Laser alignment of acetyl iodide at 20 GW/cm²

Treat acetyl iodide (SMILES CC(=O)I) as a rigid rotor with polarizabilities 13.71, 9.17 and 7.61 Å³ along its principal axes of inertia a, b and c (B3LYP/def2-SVPD), in a linearly polarized, nonresonant laser. With no angular momentum about the polarization, a state is a function of the polarization's direction n = (x, y, z) in that frame. In GHz, with L = −i n×∇ on the unit sphere, rounded rotational constants, a coupling of 0.3163 per Å³·GW/cm² and an isotropic shift dropped,

H = 10.1 L_x² + 2.13 L_y² + 1.78 L_z² − 38.6x² − 9.9y².

Ignoring nuclear spin, bound the ground level E, the distance δ to the lowest level that is odd under n → −n, and the alignment ⟨x²⟩. All claims are about this model, not about experiment.

Bounds, including derived ones, are rounded outwards (lower ones down, upper ones up). Percentages come from the printed numbers.

Write X = x², Y = y² and Z = z², so that X + Y + Z = 1. Since ‖(iL_x − w·yz)ψ‖² ≥ 0, L_x² ≥ w(Z − Y) − w²YZ for any real w, and cyclically for the other axes. The choices w = (−0.19, 3.6, −3.48) give

10.1 L_x² ≥ −1.919(Z − Y) − 0.36461YZ,
2.13 L_y² ≥ 7.668(X − Z) − 27.6048ZX,
1.78 L_z² ≥ −6.1944(Y − X) − 21.556512XY,

so H ≥ U ≈ −24.738X − 14.175Y − 9.587Z − 0.365YZ − 27.605ZX − 21.557XY. A quadratic on a triangle is lowest at a corner, or at a stationary point of an edge or of the inside. The corners give −24.738, −14.175 and −9.587, and the stationary points −26.142 at (0.774, 0, 0.226) and −26.139 at (0.745, 0.255, 0). Hence E ≥ −26.15, where the potential alone gives −38.6.

The table shows what each square is worth, with the other w's optimized again. If the w's add to zero, U is the local energy of the exponential of a quadratic form, as in Barta's method. Slack is the distance to the best upper bound below, −24.60411737, relative to the zero-point energy 14.0.

choice | bound | slack
all three free | −26.15 | 11%
sum zero: (−0.163, 3.6, −3.437) | −26.15 | 11%
without 10.1 L_x² | −26.17 | 11%
without 2.13 L_y² | −30.04 | 39%
without 1.78 L_z² | −29.06 | 32%

Here the third free parameter gains almost nothing over Barta's form.

From above, |x|³ has ⟨x²⟩ = 7/9 and energy 3.91·9/5 − 38.6·7/9 − 9.9/9, so E ≤ −24.08, too high by 3.7% of the zero-point energy. To converge, keep the spherical harmonics of one parity up to degree J (Ritz's upper bound), and among the rest replace the potential by −38.6. That lowers H and leaves only degree J + 2 coupled, while higher degrees lie above 1.78(J + 4)(J + 5) − 38.6.

J (even, odd) | E | odd level | δ | time
0, 1 | [−33, −16] | [−27.6, −21.2] | [−12, 12] | 10 ms
2, 3 | [−25.1, −23.8] | [−24.46, −24.27] | [−0.7, 0.9] | 10 ms
4, 5 | [−24.608, −24.589] | [−24.4039, −24.4022] | [0.185, 0.206] | 20 ms
6, 7 | [−24.60413, −24.60402] | [−24.4036456, −24.4036397] | [0.20037, 0.20050] | 20 ms
8, 9 | [−24.60411760, −24.60411737] | [−24.403645033, −24.403645023] | [0.200472, 0.200473] | 30 ms

This passes the three squares at J = 2. Without the laser δ would be 3.91, so it is now 0.051 of that. E is concave in the coefficient 38.6 of −x², with slope −⟨x²⟩. It is at least −24.30606 at 38.2 and −24.90293 at 39, and at most −24.60411 midway. So (−24.30606 + 24.60411)/0.4 ≤ ⟨x²⟩ ≤ (−24.60411 + 24.90293)/0.4, and the a axis of acetyl iodide has 0.7451 ≤ ⟨x²⟩ ≤ 0.7471. The last Ritz state has means (0.746, 0.13, 0.124) for (X, Y, Z), uncertified.

Gaps and ratios use the printed bounds unless stated. Intermediate decimals and uncertified values are each rounded from full precision.